# Anderson's bound from overlapping clusters, with boundary terms: one C–N π bond and two lone pairs of the molecule N=NC1=NC1

The molecule C₂H₃N₃ (SMILES N=NC1=NC1, with its heavy atoms numbered from the left). Bond lengths in Å: C3–N4 1.28. We keep 6 electrons in 4 atom-centred combinations of RHF/6-31G orbitals, and freeze the other 30. They are 1 = sp(N4), 2 = sp(N2), 3 = p(C3), 4 = p(N4). Only the Coulomb integrals (pp|qq) and the larger exchange integrals (pq|pq) are kept, and the mean field of the others is included in h.

H = Σ h_pq E_pq + ½ Σ (pq|rs) (E_pq E_rs − δ_qr E_ps), where E_pq = a†_p↑ a_q↑ + a†_p↓ a_q↓. It is defined by these rounded integrals, in units of 10 millihartree, with h_pq = h_qp and (pq|rs) = (qp|rs) = (rs|pq). Any others are zero.
h11 = −277, h22 = −218, h33 = −208, h44 = −253, h23 = 17, h24 = −4, h34 = −17
(11|11) = 76, (11|22) = 19, (11|33) = 30, (11|44) = 64, (22|22) = 81, (22|33) = 34, (22|44) = 21, (33|33) = 65, (33|44) = 35, (44|44) = 69
(14|14) = 10

Proved bounds are rounded outwards, and the gaps between them come from the printed numbers. Means, estimates and other approximate numbers below are rounded one at a time, so a list of them can miss its exact total in the last digit, and one that shows as zero may just be small. The bounds and gains that are used to compare choices come from unrounded coefficients, so a proof with rounded ones can differ from them. Choices that are combined are tuned again together, so their gains do not simply add.

The aim is to bound the lowest energy E of 6 electrons from below. If H is a sum of terms H_c on small clusters, and each has the lowest level e_c, then every H_c − e_c is a sum of squares, and E ≥ Σ e_c. Let z1 = E_11 − 1 be the excess of electrons in orbital 1, S1 its spin, T12 = E_12 + E_21 a hop and P12 = (E_12² + E_21²)/2 a pair hop, and so on.

## A trial state

For an upper bound use a Gutzwiller state ψ. Start from the determinant with these molecular orbitals, given as unnormalized combinations of orbitals 1 to 4:
two electrons in each of (1, 0, 0, 0), (0, 20, −4, 3) and (0, 0, 11, 20)
Expand it in occupations of the original orbitals, and multiply each term by g_p for every doubly occupied p, with g = (1, 0.65, 0.9, 0.5).
Summing exactly over its determinants gives ⟨z⟩ ≈ (1.00, 0.83, −0.07, 0.24) and E ≤ −927.65.

## Making H short-ranged

Choose a few clusters so that every hop and exchange integral lies in one, preferring those whose couplings are strong and share an orbital: A = {1, 3, 4} and B = {2, 3, 4}. We allow at most four clusters of three orbitals, and stop sooner if an extra one would add little in that respect.
In terms of the z, H has the constant −758, the linear terms −131 z1 − 103.5 z2 − 76.5 z3 − 103.5 z4, and the repulsion ½ Σ J_pq z_p z_q, with J_pq = (pp|qq) − ½ (pq|pq) for p ≠ q and J_pp = (pp|pp). An exchange integral also contributes (pq|pq)(P_pq − 2 S_p·S_q). The repulsion reaches beyond the clusters, so split it into a part that fits inside them and a long-ranged part W(z) that is a sum of squares when the charges add up to zero. The more is kept inside, the less is lost with W. Tuned numerically for clusters that share each term equally, and rounded, the part inside is
−12 z1² + 22.8 z2² + 9.3 z3² + 6.2 z4² − 3.8 z1 z3 − 6.2 z1 z4 − 6.3 z2 z3 − 13.6 z2 z4 − 9.3 z3 z4
Exact elimination shows that the rest, W, is nonnegative for charges that add up to zero. So W(z − m) ≥ 0 for m = (1, 0.8, −0.1, 0.3), which is near ⟨z⟩ and has the same sum as z. Dropping that square leaves W(z) − W(z − m), which has at most a constant and terms that are linear in z. Since Σ z = 2, we can also take a tuned chemical potential μ = 5.6 from every linear term and put it in the constant, which matters because the number of electrons in a cluster is not fixed. Then
H ≥ −846.038 − 5.22 z1 − 55.43 z2 − 7.41 z3 − 3.67 z4 − 12 z1² + 22.8 z2² + 9.3 z3² + 6.2 z4² − 3.8 z1 z3 − 6.2 z1 z4 − 6.3 z2 z3 − 13.6 z2 z4 − 9.3 z3 z4 − 20 S1·S4 + 10 P14 + 17 T23 − 4 T24 − 17 T34

## Equal shares

Divide each term about equally among the clusters that contain it:
HA = −5.22 z1 − 3.7 z3 − 1.8 z4 − 12 z1² + 4.7 z3² + 3.1 z4² − 3.8 z1 z3 − 6.2 z1 z4 − 20 S1·S4 + 10 P14 − 4.7 z3 z4 − 8.5 T34
HB = −55.43 z2 − 3.71 z3 − 1.87 z4 + 22.8 z2² + 4.6 z3² + 3.1 z4² − 6.3 z2 z3 + 17 T23 − 13.6 z2 z4 − 4 T24 − 4.6 z3 z4 − 8.5 T34

| cluster | lowest level, rounded down, with its three best numbers of electrons |
| --- | --- |
| A | −29.66 with 4 (singlet); −29.64 with 5 (doublet); −29.62 with 6 (singlet) |
| B | −55.86 with 4 (singlet); −55.87 with 5 (doublet); −55.01 with 6 (singlet) |

So E ≥ −846.038 − 29.66 − 55.87 = −931.568.

## Where the clusters disagree

The bound can be low because we dropped a square, or because the separate ground states of the clusters fail to fit together into one state of all the electrons. To fit, they must at least agree about the orbitals that they share. We compare seven types of operator on those orbitals: charges, squared charges, products of charges, hops, spin couplings, pair hops and hops times charges, by which we mean (z_p + z_q) T_pq. Here are the means in those ground states, for up to three operators of each type, on which they differ most.

| operator | in each cluster | in ψ |
| --- | --- | --- |
| z3 | 0.05 in A, 0.31 in B | −0.07 |
| z4 | −0.01 in A, 0.78 in B | 0.24 |
| z3² | 0.36 in A, 0.31 in B | 0.38 |
| z4² | 0.36 in A, 0.78 in B | 0.38 |
| z3 z4 | −0.32 in A, 0.09 in B | −0.29 |
| T34 | 1.87 in A, 0.77 in B | 1.69 |
| S3·S4 | −0.48 in A, 0.00 in B | −0.41 |
| P34 | 0.34 in A, 0.00 in B | 0.24 |
| (z3 + z4) T34 | 0.00 in A, 0.77 in B | 0.17 |

Adding x times an operator to one cluster and taking it from another leaves the sum unchanged. To first order it raises the bound by x times the difference of the means, so it should be added where its mean is larger. But that holds only until another level of a cluster becomes its lowest, which can be almost at once, as tuning μ tends to leave two levels nearly tied. So the means are only a guide. Even operators that aren't in H can be moved.

Here is the bound when some types of operator may be moved in the best way, with μ and the split of the repulsion tuned again each time (computed, not proved). With exactly equal shares it is about −931.47, and all the types together would give about −927.76. To find which of them matter, add them one at a time, best first. Stop at four, or once all the rest would gain less than 1 millihartree or 8% of the remaining gap to the upper bound. Besides rounding, two things can make a proof fall short of these bounds: its tuning favours small coefficients, and leaves W a safety margin.

Alone: charges, −927.77; squared charges, −931.32; products of charges, −931.32; hops, −931.43; spin couplings, −931.32; pair hops, −931.45; hops times charges, −931.45. Take the charges.

## A second bound

Tuned again for that choice, and rounded, the part inside is
23.6 z1² + 35.8 z2² + 3 z3² + 18.1 z4² − 13.8 z1 z3 + 28.2 z1 z4 − 0.1 z2 z3 − 10.8 z3 z4
Exact elimination shows that the new W is also nonnegative for charges that add up to zero. With the same m, and μ = 4.3,
H ≥ −789.577 − 86.44 z1 − 78.39 z2 − 1.88 z3 − 54.94 z4 + 23.6 z1² + 35.8 z2² + 3 z3² + 18.1 z4² − 13.8 z1 z3 + 28.2 z1 z4 − 0.1 z2 z3 − 10.8 z3 z4 − 20 S1·S4 + 10 P14 + 17 T23 − 4 T24 − 17 T34

Letting the charges move, and rounding, gives
HA = −86.44 z1 + 9.6 z3 − 40.8 z4 + 23.6 z1² + 1.5 z3² + 9.1 z4² − 13.8 z1 z3 + 28.2 z1 z4 − 20 S1·S4 + 10 P14 − 5.4 z3 z4 − 8.5 T34
HB = −78.39 z2 − 11.48 z3 − 14.14 z4 + 35.8 z2² + 1.5 z3² + 9 z4² − 0.1 z2 z3 + 17 T23 − 4 T24 − 5.4 z3 z4 − 8.5 T34

| cluster | lowest level, rounded down, with its three best numbers of electrons |
| --- | --- |
| A | −74.46 with 4 (singlet); −74.45 with 5 (doublet); −74.44 with 6 (singlet) |
| B | −63.79 with 4 (singlet); −63.82 with 5 (doublet); −63.21 with 6 (singlet) |

So E ≥ −789.577 − 74.46 − 63.82 = −927.857.

The lower bound is at most 0.21 below the upper bound. Evaluating each nonnegative part in ψ shows where that slack lies.

| part | slack |
| --- | --- |
| the dropped square W(z − m) | 0.04 |
| cluster A, above its lowest level | 0.06 |
| cluster B, above its lowest level | 0.10 |
| rounding of the total and of the rows above | 0.01 |

## Result

So, rounding outwards, −927.86 ≤ E ≤ −927.65 is proved for this Hamiltonian. The window is 0.21 wide (about 2.1 millihartree). Diagonalizing in floating point gives E ≈ −927.76, which isn't part of the proof.

# The same method for 6 electrons in 4 orbitals of thionyl imide

Thionyl imide (HNOS, SMILES N=S=O). Bond lengths in Å: N–S 1.52; S–O 1.44. We keep 6 electrons in 4 atom-centred combinations of RHF/6-31G orbitals, and freeze the other 26. They are 1 = sp(N), 2 = p(N), 3 = p(S), 4 = p(O). Only the Coulomb integrals (pp|qq) and the larger exchange integrals (pq|pq) are kept, and the mean field of the others is included in h. Off-diagonal elements of h that are smaller than 40 millihartree are dropped.

H = Σ h_pq E_pq + ½ Σ (pq|rs) (E_pq E_rs − δ_qr E_ps), where E_pq = a†_p↑ a_q↑ + a†_p↓ a_q↓. It is defined by these rounded integrals, in units of 10 millihartree, with h_pq = h_qp and (pq|rs) = (qp|rs) = (rs|pq). Any others are zero.
h11 = −274, h22 = −256, h33 = −205, h44 = −210, h23 = −12, h34 = −13
(11|11) = 75, (11|22) = 62, (11|33) = 28, (11|44) = 22, (22|22) = 70, (22|33) = 30, (22|44) = 21, (33|33) = 51, (33|44) = 31, (44|44) = 79
(12|12) = 8

The aim is to bound the lowest energy E of 6 electrons from below.

## A trial state

For an upper bound use a Gutzwiller state ψ. Start from the determinant with these molecular orbitals, given as unnormalized combinations of orbitals 1 to 4:
two electrons in each of (1, 0, 0, 0), (0, 20, 9, 1) and (0, −1, 1, 5)
Expand it in occupations of the original orbitals, and multiply each term by g_p for every doubly occupied p, with g = (1, 0.3, 1, 0.35).
Summing exactly over its determinants gives ⟨z⟩ ≈ (1.00, 0.20, 0.23, 0.56) and E ≤ −905.52.

## Making H short-ranged

Choose a few clusters so that every hop and exchange integral lies in one, preferring those whose couplings are strong and share an orbital: A = {1, 2, 3} and B = {2, 3, 4}. We allow at most four clusters of three orbitals, and stop sooner if an extra one would add little in that respect.
In terms of the z, H has the constant −755, the linear terms −128.5 z1 − 112 z2 − 90.5 z3 − 96.5 z4, and the repulsion ½ Σ J_pq z_p z_q, with J_pq = (pp|qq) − ½ (pq|pq) for p ≠ q and J_pp = (pp|pp). An exchange integral also contributes (pq|pq)(P_pq − 2 S_p·S_q). The repulsion reaches beyond the clusters, so split it into a part that fits inside them and a long-ranged part W(z) that is a sum of squares when the charges add up to zero. Tuned numerically for clusters that share each term equally, and rounded, the part inside is
−2.6 z1² + 6.2 z2² + 7.9 z3² + 23.6 z4² − 4.9 z1 z2 + 0.4 z1 z3 − 7 z2 z3 − 12.1 z2 z4 − 2.3 z3 z4
Exact elimination shows that the rest, W, is nonnegative for charges that add up to zero. So W(z − m) ≥ 0 for m = (1, 0.2, 0.2, 0.6), which is near ⟨z⟩ and has the same sum as z. Dropping that square leaves W(z) − W(z − m), which has at most a constant and terms that are linear in z. Since Σ z = 2, we can also take a tuned chemical potential μ = −11.5 from every linear term and put it in the constant, which matters because the number of electrons in a cluster is not fixed. Then
H ≥ −866.428 − 5.5 z1 + 1.18 z2 − 16.98 z3 − 30.64 z4 − 2.6 z1² + 6.2 z2² + 7.9 z3² + 23.6 z4² − 4.9 z1 z2 + 0.4 z1 z3 − 7 z2 z3 − 12.1 z2 z4 − 2.3 z3 z4 − 16 S1·S2 + 8 P12 − 12 T23 − 13 T34

## Equal shares

Divide each term about equally among the clusters that contain it:
HA = −5.5 z1 + 0.6 z2 − 8.5 z3 − 2.6 z1² + 3.1 z2² + 4 z3² − 4.9 z1 z2 − 16 S1·S2 + 8 P12 + 0.4 z1 z3 − 3.5 z2 z3 − 6 T23
HB = 0.58 z2 − 8.48 z3 − 30.64 z4 + 3.1 z2² + 3.9 z3² + 23.6 z4² − 3.5 z2 z3 − 6 T23 − 12.1 z2 z4 − 2.3 z3 z4 − 13 T34

| cluster | lowest level, rounded down, with its three best numbers of electrons |
| --- | --- |
| A | −16.97 with 4 (singlet); −16.93 with 5 (doublet); −16.9 with 6 (singlet) |
| B | −26.15 with 4 (singlet); −26.17 with 5 (doublet); −25.84 with 6 (singlet) |

So E ≥ −866.428 − 16.97 − 26.17 = −909.568.

## Where the clusters disagree

The bound can be low because we dropped a square, or because the separate ground states of the clusters fail to fit together into one state of all the electrons. Here are the means in those ground states, for up to three operators of each type, on which they differ most.

| operator | in each cluster | in ψ |
| --- | --- | --- |
| z2 | −0.15 in A, 0.85 in B | 0.20 |
| z3 | 0.24 in A, 0.37 in B | 0.23 |
| z2² | 0.40 in A, 0.85 in B | 0.28 |
| z3² | 0.40 in A, 0.37 in B | 0.44 |
| z2 z3 | −0.31 in A, 0.22 in B | −0.14 |
| T23 | 1.77 in A, 0.61 in B | 1.36 |
| S2·S3 | −0.45 in A, 0.00 in B | −0.32 |
| P23 | 0.30 in A, 0.00 in B | 0.13 |
| (z2 + z3) T23 | 0.00 in A, 0.61 in B | 0.40 |

Here is the bound when some types of operator may be moved in the best way, with μ and the split of the repulsion tuned again each time (computed, not proved). With exactly equal shares it is about −909.46, and all the types together would give about −905.62.

Alone: charges, −905.62; squared charges, −909.42; products of charges, −909.45; hops, −909.43; spin couplings, −909.44; pair hops, −909.41; hops times charges, −909.42. Take the charges.

## A second bound

Tuned again for that choice, and rounded, the part inside is
21.2 z1² + 19.7 z2² − 2 z3² + 33.8 z4² + 26.4 z1 z2 − 15.8 z1 z3 − 12.8 z2 z3 − 2.2 z3 z4
Exact elimination shows that the new W is also nonnegative for charges that add up to zero. With the same m, and μ = −11.3,
H ≥ −834.16 − 56.32 z1 − 41.82 z2 + 4.08 z3 − 45.52 z4 + 21.2 z1² + 19.7 z2² − 2 z3² + 33.8 z4² + 26.4 z1 z2 − 15.8 z1 z3 − 12.8 z2 z3 − 2.2 z3 z4 − 16 S1·S2 + 8 P12 − 12 T23 − 13 T34

Letting the charges move, and rounding, gives
HA = −56.32 z1 − 33.6 z2 + 13.6 z3 + 21.2 z1² + 9.8 z2² − z3² + 26.4 z1 z2 − 16 S1·S2 + 8 P12 − 15.8 z1 z3 − 6.4 z2 z3 − 6 T23
HB = −8.22 z2 − 9.52 z3 − 45.52 z4 + 9.9 z2² − z3² + 33.8 z4² − 6.4 z2 z3 − 6 T23 − 2.2 z3 z4 − 13 T34

| cluster | lowest level, rounded down, with its three best numbers of electrons |
| --- | --- |
| A | −42.05 with 4 (singlet); −42.09 with 5 (doublet); −42.12 with 6 (singlet) |
| B | −29.41 with 4 (singlet); −29.35 with 5 (doublet); −29.16 with 6 (singlet) |

So E ≥ −834.16 − 42.12 − 29.41 = −905.69.

The lower bound is at most 0.17 below the upper bound.

| part | slack |
| --- | --- |
| the dropped square W(z − m) | 0.00 |
| cluster A, above its lowest level | 0.10 |
| cluster B, above its lowest level | 0.07 |

## Result

So −905.69 ≤ E ≤ −905.52 is proved for this Hamiltonian. The window is 0.17 wide (about 1.7 millihartree). Diagonalizing in floating point gives E ≈ −905.62, which isn't part of the proof.

# The same method for 7 electrons in 6 orbitals of the radical anion of vinyl acetate with its C1–C2 bond stretched to 2.20 Å

C₄H₆O₂⁻, the radical anion of vinyl acetate (SMILES C=COC(C)=O, with its heavy atoms numbered from the left), with its C1–C2 bond stretched from 1.37 to 2.20 Å. Bond lengths in Å: C4–O6 1.27. We keep 7 electrons in 6 atom-centred combinations of ROHF/6-31G* orbitals of the doublet, and freeze the other 40. They are 1 = sp(C1→C2), 2 = sp(C2→C1), 3 = p(C4), 4 = p(O6), 5 = p(C1), 6 = p(C2). Only the Coulomb integrals (pp|qq) and the larger exchange integrals (pq|pq) are kept, and the mean field of the others is included in h. Off-diagonal elements of h that are smaller than 40 millihartree are dropped.

H = Σ h_pq E_pq + ½ Σ (pq|rs) (E_pq E_rs − δ_qr E_ps), where E_pq = a†_p↑ a_q↑ + a†_p↓ a_q↓. It is defined by these rounded integrals, in units of 10 millihartree, with h_pq = h_qp and (pq|rs) = (qp|rs) = (rs|pq). Any others are zero.
h11 = −188, h22 = −212, h33 = −134, h44 = −165, h55 = −163, h66 = −179, h12 = −19, h34 = −16, h36 = 5, h56 = −4
(11|11) = 65, (11|22) = 35, (11|33) = 13, (11|44) = 12, (11|55) = 51, (11|66) = 27, (22|22) = 69, (22|33) = 20, (22|44) = 16, (22|55) = 28, (22|66) = 53, (33|33) = 61, (33|44) = 36, (33|55) = 12, (33|66) = 23, (44|44) = 78, (44|55) = 11, (44|66) = 19, (55|55) = 52, (55|66) = 22, (66|66) = 55
(15|15) = 4, (26|26) = 7

The aim is to bound the lowest energy E of 7 electrons from below.

## A trial state

For an upper bound use a Gutzwiller state ψ. Start from the determinant with these molecular orbitals, given as unnormalized combinations of orbitals 1 to 6:
two electrons in each of (3, 5, 0, 0, 0, 0), (0, 0, 9, 20, 0, −1) and (0, 0, −1, 1, 20, 7)
one up electron in (0, 0, −3, 3, −7, 20)
Expand it in occupations of the original orbitals, and multiply each term by g_p for every doubly occupied p, with g = (0.7, 0.7, 0.8, 0.55, 0.9, 0.55).
Summing exactly over its determinants gives ⟨z⟩ ≈ (−0.33, 0.33, −0.36, 0.39, 0.95, 0.02) and E ≤ −715.44.

## Making H short-ranged

Choose a few clusters so that every hop and exchange integral lies in one, preferring those whose couplings are strong and share an orbital: A = {1, 2, 5, 6} and B = {2, 3, 4, 6}. We allow at most three clusters of four orbitals, and stop sooner if an extra one would add little in that respect.
In terms of the z, H has the constant −668.5, the linear terms −19.5 z1 − 29 z2 + 0.5 z3 − 32 z4 − 15 z5 − 11 z6, and the repulsion ½ Σ J_pq z_p z_q, with J_pq = (pp|qq) − ½ (pq|pq) for p ≠ q and J_pp = (pp|pp). An exchange integral also contributes (pq|pq)(P_pq − 2 S_p·S_q). The repulsion reaches beyond the clusters, so split it into a part that fits inside them and a long-ranged part W(z) that is a sum of squares when the charges add up to zero. Tuned numerically for clusters that share each term equally, and rounded, the part inside is
10.1 z1² + 1.4 z2² + 26.8 z3² + 36.3 z4² + 11.5 z5² + 9.9 z6² − 20.4 z1 z2 + 13.5 z1 z5 − 6.2 z1 z6 − 4.5 z2 z3 − 7.5 z2 z4 − 18.4 z2 z5 + 5 z2 z6 + 29.7 z3 z4 + 2.9 z3 z6 − 0.1 z4 z6 − 7.9 z5 z6
Exact elimination shows that the rest, W, is nonnegative for charges that add up to zero. So W(z − m) ≥ 0 for m = (−0.3, 0.3, −0.4, 0.4, 1, 0), which is near ⟨z⟩ and has the same sum as z. Dropping that square leaves W(z) − W(z − m), which has at most a constant and terms that are linear in z. Since Σ z = 1, we can also take a tuned chemical potential μ = 25.5 from every linear term and put it in the constant, which matters because the number of electrons in a cluster is not fixed. Then
H ≥ −660.395 − 6.72 z1 − 5.26 z2 − 9.99 z3 − 43.41 z4 − 8.63 z5 − 3.61 z6 + 10.1 z1² + 1.4 z2² + 26.8 z3² + 36.3 z4² + 11.5 z5² + 9.9 z6² − 20.4 z1 z2 + 13.5 z1 z5 − 6.2 z1 z6 − 4.5 z2 z3 − 7.5 z2 z4 − 18.4 z2 z5 + 5 z2 z6 + 29.7 z3 z4 + 2.9 z3 z6 − 0.1 z4 z6 − 7.9 z5 z6 − 19 T12 − 8 S1·S5 + 4 P15 − 14 S2·S6 + 7 P26 − 16 T34 + 5 T36 − 4 T56

## Equal shares

Divide each term about equally among the clusters that contain it:
HA = −6.72 z1 − 2.6 z2 − 8.63 z5 − 1.8 z6 + 10.1 z1² + 0.7 z2² + 11.5 z5² + 5 z6² − 20.4 z1 z2 − 19 T12 + 13.5 z1 z5 − 8 S1·S5 + 4 P15 − 6.2 z1 z6 − 18.4 z2 z5 + 2.5 z2 z6 − 7 S2·S6 + 3.5 P26 − 7.9 z5 z6 − 4 T56
HB = −2.66 z2 − 9.99 z3 − 43.41 z4 − 1.81 z6 + 0.7 z2² + 26.8 z3² + 36.3 z4² + 4.9 z6² − 4.5 z2 z3 − 7.5 z2 z4 + 2.5 z2 z6 − 7 S2·S6 + 3.5 P26 + 29.7 z3 z4 − 16 T34 + 2.9 z3 z6 + 5 T36 − 0.1 z4 z6

| cluster | lowest level, rounded down, with its three best numbers of electrons |
| --- | --- |
| A | −29.63 with 4 (singlet); −29.54 with 5 (doublet); −29.51 with 6 (singlet) |
| B | −28.37 with 4 (triplet); −30.73 with 5 (doublet); −30.73 with 6 (singlet) |

So E ≥ −660.395 − 29.63 − 30.73 = −720.755.

## Where the clusters disagree

The bound can be low because we dropped a square, or because the separate ground states of the clusters fail to fit together into one state of all the electrons. Here are the means in those ground states, for up to three operators of each type, on which they differ most.

| operator | in each cluster | in ψ |
| --- | --- | --- |
| z2 | −0.01 in A, 1.00 in B | 0.33 |
| z6 | −0.08 in A, 0.48 in B | 0.02 |
| z2² | 0.33 in A, 1.00 in B | 0.43 |
| z6² | 0.16 in A, 0.49 in B | 0.07 |
| z2 z6 | −0.06 in A, 0.48 in B | 0.01 |
| S2·S6 | 0.08 in A, 0.00 in B | 0.00 |

Here is the bound when some types of operator may be moved in the best way, with μ and the split of the repulsion tuned again each time (computed, not proved). With exactly equal shares it is about −720.54, and all the types together would give about −716.95.

Alone: charges, −717.95; squared charges, −718.73; products of charges, −720.26; hops, −720.54; spin couplings, −720.22; pair hops, −720.53; hops times charges, −720.54. Take the charges.

Adding next: squared charges, −717.70; products of charges, −717.95; hops, −717.95; spin couplings, −717.34; pair hops, −717.92; hops times charges, −717.95. Take the spin couplings.

Adding next: squared charges, −717.12; products of charges, −717.32; hops, −717.34; pair hops, −717.29; hops times charges, −717.34. Take the squared charges.

Adding next: products of charges, −716.98; hops, −717.12; pair hops, −717.07; hops times charges, −717.12. Take the products of charges.

## A second bound

Tuned again for that choice, and rounded, the part inside is
19.1 z1² + 12.9 z2² + 30.9 z3² + 40.4 z4² + 13.6 z5² + 9.9 z6² + 23.2 z1 z5 − 4 z1 z6 − 1.2 z2 z3 − 4.2 z2 z4 − 6 z2 z5 + 10.3 z2 z6 + 37.8 z3 z4 + 5.8 z3 z6 + 2.8 z4 z6 − 8 z5 z6
Exact elimination shows that the new W is also nonnegative for charges that add up to zero. With the same m, and μ = 25.8,
H ≥ −657.16 − 17.44 z1 − 18.74 z2 − 11.24 z3 − 44.74 z4 − 13.94 z5 − 4.74 z6 + 19.1 z1² + 12.9 z2² + 30.9 z3² + 40.4 z4² + 13.6 z5² + 9.9 z6² + 23.2 z1 z5 − 4 z1 z6 − 1.2 z2 z3 − 4.2 z2 z4 − 6 z2 z5 + 10.3 z2 z6 + 37.8 z3 z4 + 5.8 z3 z6 + 2.8 z4 z6 − 8 z5 z6 − 19 T12 − 8 S1·S5 + 4 P15 − 14 S2·S6 + 7 P26 − 16 T34 + 5 T36 − 4 T56

Letting the charges, spin couplings, squared charges and products of charges move, and rounding, gives
HA = −17.44 z1 − 19.6 z2 − 13.94 z5 + 0.5 z6 + 19.1 z1² + 12.4 z2² + 13.6 z5² + 1.6 z6² − 19 T12 + 23.2 z1 z5 − 8 S1·S5 + 4 P15 − 4 z1 z6 − 6 z2 z5 + 9.7 z2 z6 − 14 S2·S6 + 3.5 P26 − 8 z5 z6 − 4 T56
HB = 0.86 z2 − 11.24 z3 − 44.74 z4 − 5.24 z6 + 0.5 z2² + 30.9 z3² + 40.4 z4² + 8.3 z6² − 1.2 z2 z3 − 4.2 z2 z4 + 0.6 z2 z6 + 3.5 P26 + 37.8 z3 z4 − 16 T34 + 5.8 z3 z6 + 5 T36 + 2.8 z4 z6

| cluster | lowest level, rounded down, with its three best numbers of electrons |
| --- | --- |
| A | −33.43 with 4 (singlet); −33.42 with 5 (doublet); −33.45 with 6 (singlet) |
| B | −26.43 with 4 (singlet); −26.43 with 5 (doublet); −26.4 with 6 (singlet) |

So E ≥ −657.16 − 33.45 − 26.43 = −717.04.

The lower bound is at most 1.60 below the upper bound.

| part | slack |
| --- | --- |
| the dropped square W(z − m) | 0.00 |
| cluster A, above its lowest level | 1.45 |
| cluster B, above its lowest level | 0.15 |

## Result

So −717.04 ≤ E ≤ −715.44 is proved for this Hamiltonian. The window is 1.60 wide (about 16 millihartree). Diagonalizing in floating point gives E ≈ −716.82, which isn't part of the proof.

# The same method for 5 electrons in 6 orbitals of NaS at 3.25 Å

NaS, with its nuclei 3.25 Å apart along z. We keep 5 electrons in 6 atom-centred combinations of ROHF/cc-pVDZ orbitals of the doublet, and freeze the other 22. They are 1 = px(S), 2 = sp(Na→S), 3 = sp(S→Na), 4 = py(S), 5 = sp(Na), 6 = py(Na). Only the Coulomb integrals (pp|qq) and the larger exchange integrals (pq|pq) are kept, and the mean field of the others is included in h. Off-diagonal elements of h that are smaller than 40 millihartree are dropped.

H = Σ h_pq E_pq + ½ Σ (pq|rs) (E_pq E_rs − δ_qr E_ps), where E_pq = a†_p↑ a_q↑ + a†_p↓ a_q↓. It is defined by these rounded integrals, in units of 10 millihartree, with h_pq = h_qp and (pq|rs) = (qp|rs) = (rs|pq). Any others are zero.
h11 = −183, h22 = −98, h33 = −207, h44 = −187, h55 = −60, h66 = −64, h23 = −10, h25 = −5
(11|11) = 44, (11|22) = 19, (11|33) = 42, (11|44) = 40, (11|55) = 11, (11|66) = 13, (22|22) = 23, (22|33) = 22, (22|44) = 19, (22|55) = 15, (22|66) = 17, (33|33) = 55, (33|44) = 43, (33|55) = 12, (33|66) = 14, (44|44) = 46, (44|55) = 11, (44|66) = 13, (55|55) = 22, (55|66) = 16, (66|66) = 17
(13|13) = 4, (26|26) = 3, (34|34) = 5

The aim is to bound the lowest energy E of 5 electrons from below.

## A trial state

For an upper bound use a Gutzwiller state ψ. Start from the determinant with these molecular orbitals, given as unnormalized combinations of orbitals 1 to 6:
two electrons in each of (1, 0, 0, 0, 0, 0) and (0, 6, 20, 0, 1, 0)
one up electron in (0, 0, 0, 1, 0, 0)
Expand it in occupations of the original orbitals, and multiply each term by g_p for every doubly occupied p, with g = (0.95, 1, 0.55, 0.95, 0.95, 0.95).
Summing exactly over its determinants gives ⟨z⟩ ≈ (1.00, −0.60, 0.59, 0.00, −0.99, −1.00) and E ≤ −557.47.

## Making H short-ranged

Choose a few clusters so that every hop and exchange integral lies in one, preferring those whose couplings are strong and share an orbital: A = {1, 2, 3}, B = {2, 3, 4}, C = {2, 3, 5} and D = {2, 3, 6}. We allow at most four clusters of three orbitals, and stop sooner if an extra one would add little in that respect.
In terms of the z, H has the constant −498, the linear terms −38 z1 + 4 z2 − 51 z3 − 40.5 z4 + 16 z5 + 16 z6, and the repulsion ½ Σ J_pq z_p z_q, with J_pq = (pp|qq) − ½ (pq|pq) for p ≠ q and J_pp = (pp|pp). An exchange integral also contributes (pq|pq)(P_pq − 2 S_p·S_q). The repulsion reaches beyond the clusters, so split it into a part that fits inside them and a long-ranged part W(z) that is a sum of squares when the charges add up to zero. Tuned numerically for clusters that share each term equally, and rounded, the part inside is
4.2 z1² + 3 z2² + 6.5 z3² + 0.3 z4² + 4.9 z5² − 2.5 z6² − 2 z1 z2 + 1.5 z1 z3 − 1.9 z2 z3 − 3.5 z2 z4 + 2.7 z2 z5 + 1.3 z2 z6 − 2.5 z3 z4 − 0.9 z3 z5 + 0.2 z3 z6
Exact elimination shows that the rest, W, is nonnegative for charges that add up to zero. So W(z − m) ≥ 0 for m = (1, −0.6, 0.6, 0, −1, −1), which is near ⟨z⟩ and has the same sum as z. Dropping that square leaves W(z) − W(z − m), which has at most a constant and terms that are linear in z. Since Σ z = −1, we can also take a tuned chemical potential μ = −10.8 from every linear term and put it in the constant, which matters because the number of electrons in a cluster is not fixed. Then
H ≥ −526.496 − 5.1 z1 + 13.44 z2 − 17.54 z3 − 1.4 z4 + 9.96 z5 + 1.56 z6 + 4.2 z1² + 3 z2² + 6.5 z3² + 0.3 z4² + 4.9 z5² − 2.5 z6² − 2 z1 z2 + 1.5 z1 z3 − 1.9 z2 z3 − 3.5 z2 z4 + 2.7 z2 z5 + 1.3 z2 z6 − 2.5 z3 z4 − 0.9 z3 z5 + 0.2 z3 z6 − 8 S1·S3 + 4 P13 − 10 T23 − 5 T25 − 6 S2·S6 + 3 P26 − 10 S3·S4 + 5 P34

## Equal shares

Divide each term about equally among the clusters that contain it:
HA = −5.1 z1 + 3.4 z2 − 4.4 z3 + 4.2 z1² + 0.8 z2² + 1.6 z3² − 2 z1 z2 + 1.5 z1 z3 − 8 S1·S3 + 4 P13 − 0.5 z2 z3 − 2.5 T23
HB = 3.4 z2 − 4.4 z3 − 1.4 z4 + 0.8 z2² + 1.6 z3² + 0.3 z4² − 0.5 z2 z3 − 2.5 T23 − 3.5 z2 z4 − 2.5 z3 z4 − 10 S3·S4 + 5 P34
HC = 3.4 z2 − 4.4 z3 + 9.96 z5 + 0.8 z2² + 1.6 z3² + 4.9 z5² − 0.5 z2 z3 − 2.5 T23 + 2.7 z2 z5 − 5 T25 − 0.9 z3 z5
HD = 3.24 z2 − 4.34 z3 + 1.56 z6 + 0.6 z2² + 1.7 z3² − 2.5 z6² − 0.4 z2 z3 − 2.5 T23 + 1.3 z2 z6 − 6 S2·S6 + 3 P26 + 0.2 z3 z6

| cluster | lowest level, rounded down, with its three best numbers of electrons |
| --- | --- |
| A | −5.17 with 2 (triplet); −7.21 with 3 (doublet); −5.71 with 4 (singlet) |
| B | −7.34 with 2 (singlet); −7.34 with 3 (doublet); −7.34 with 4 (singlet) |
| C | −11.82 with 2 (singlet); −13.01 with 3 (doublet); −13.01 with 4 (singlet) |
| D | −10.21 with 2 (singlet); −8.46 with 3 (doublet); −10.08 with 4 (singlet) |

So E ≥ −526.496 − 7.21 − 7.34 − 13.01 − 10.21 = −564.266.

## Where the clusters disagree

The bound can be low because we dropped a square, or because the separate ground states of the clusters fail to fit together into one state of all the electrons. Here are the means in those ground states, for up to three operators of each type, on which they differ most.

| operator | in each cluster | in ψ |
| --- | --- | --- |
| z2 | −0.66 in A, −0.63 in B, −0.07 in C, −0.66 in D | −0.60 |
| z3 | 0.66 in A, 0.63 in B, 0.61 in C, 0.66 in D | 0.59 |
| z2² | 0.69 in A, 0.66 in B, 0.47 in C, 0.70 in D | 0.64 |
| z3² | 0.69 in A, 0.66 in B, 0.62 in C, 0.70 in D | 0.63 |
| z2 z3 | −0.69 in A, −0.66 in B, −0.26 in C, −0.69 in D | −0.63 |
| T23 | 1.40 in A, 1.43 in B, 1.02 in C, 1.49 in D | 1.55 |
| S2·S3 | −0.21 in A, −0.22 in B, −0.05 in C, −0.23 in D | −0.27 |
| P23 | 0.17 in A, 0.17 in B, 0.05 in C, 0.22 in D | 0.20 |
| (z2 + z3) T23 | 0.00 in A, 0.00 in B, 0.53 in C, 0.00 in D | −0.01 |

Here is the bound when some types of operator may be moved in the best way, with μ and the split of the repulsion tuned again each time (computed, not proved). With exactly equal shares it is about −564.14, and all the types together would give about −560.87.

Alone: charges, −561.94; squared charges, −563.29; products of charges, −562.60; hops, −563.19; spin couplings, −563.49; pair hops, −563.84; hops times charges, −563.87. Take the charges.

Adding next: squared charges, −561.83; products of charges, −561.74; hops, −561.33; spin couplings, −561.62; pair hops, −561.87; hops times charges, −561.86. Take the hops.

Adding next: squared charges, −561.10; products of charges, −561.30; spin couplings, −561.19; pair hops, −561.21; hops times charges, −561.26. Take the squared charges.

## A second bound

Tuned again for that choice, and rounded, the part inside is
4.2 z1² + 6.2 z2² + 9.7 z3² + 0.3 z4² + 4.6 z5² − 1.3 z6² + z1 z2 + 4.8 z1 z3 + 1.9 z2 z3 − 0.8 z2 z4 + 5.3 z2 z5 + 3 z2 z6 + 1.5 z3 z4 − 2.5 z3 z5 − 2.7 z3 z6
Exact elimination shows that the new W is also nonnegative for charges that add up to zero. With the same m, and μ = −10.7,
H ≥ −519.3 − 5.38 z1 + 16.2 z2 − 27 z3 − 2.28 z4 + 11.78 z5 + 6.62 z6 + 4.2 z1² + 6.2 z2² + 9.7 z3² + 0.3 z4² + 4.6 z5² − 1.3 z6² + z1 z2 + 4.8 z1 z3 + 1.9 z2 z3 − 0.8 z2 z4 + 5.3 z2 z5 + 3 z2 z6 + 1.5 z3 z4 − 2.5 z3 z5 − 2.7 z3 z6 − 8 S1·S3 + 4 P13 − 10 T23 − 5 T25 − 6 S2·S6 + 3 P26 − 10 S3·S4 + 5 P34

Letting the charges, hops and squared charges move, and rounding, gives
HA = −5.38 z1 − 0.4 z2 − 4.5 z3 + 4.2 z1² + 0.8 z2² + 0.5 z3² + z1 z2 + 4.8 z1 z3 − 8 S1·S3 + 4 P13 + 0.5 z2 z3 − 1.3 T23
HB = −9.4 z3 − 2.28 z4 + z2² + 5 z3² + 0.3 z4² + 0.5 z2 z3 − 1.9 T23 − 0.8 z2 z4 + 1.5 z3 z4 − 10 S3·S4 + 5 P34
HC = 12.1 z2 − 10.4 z3 + 11.78 z5 + 2.2 z2² + 4.6 z3² + 4.6 z5² + 0.5 z2 z3 − 6.6 T23 + 5.3 z2 z5 − 5 T25 − 2.5 z3 z5
HD = 4.5 z2 − 2.7 z3 + 6.62 z6 + 2.2 z2² − 0.4 z3² − 1.3 z6² + 0.4 z2 z3 − 0.2 T23 + 3 z2 z6 − 6 S2·S6 + 3 P26 − 2.7 z3 z6

| cluster | lowest level, rounded down, with its three best numbers of electrons |
| --- | --- |
| A | −3.23 with 2 (singlet); −4.54 with 3 (doublet); −4.57 with 4 (triplet) |
| B | −5.83 with 2 (singlet); −5.83 with 3 (doublet); −5.84 with 4 (singlet) |
| C | −23.28 with 2 (singlet); −23.26 with 3 (doublet); −17.65 with 4 (singlet) |
| D | −8.36 with 1 (doublet); −8.34 with 3 (doublet); −8.36 with 4 (singlet) |

So E ≥ −519.3 − 4.57 − 5.84 − 23.28 − 8.36 = −561.35.

The lower bound is at most 3.88 below the upper bound.

| part | slack |
| --- | --- |
| the dropped square W(z − m) | 0.89 |
| cluster A, above its lowest level | 1.69 |
| cluster B, above its lowest level | 0.78 |
| cluster C, above its lowest level | 0.39 |
| cluster D, above its lowest level | 0.12 |
| rounding of the total and of the rows above | 0.01 |

## Result

So −561.35 ≤ E ≤ −557.47 is proved for this Hamiltonian. The window is 3.88 wide (about 39 millihartree). Diagonalizing in floating point gives E ≈ −558.89, which isn't part of the proof.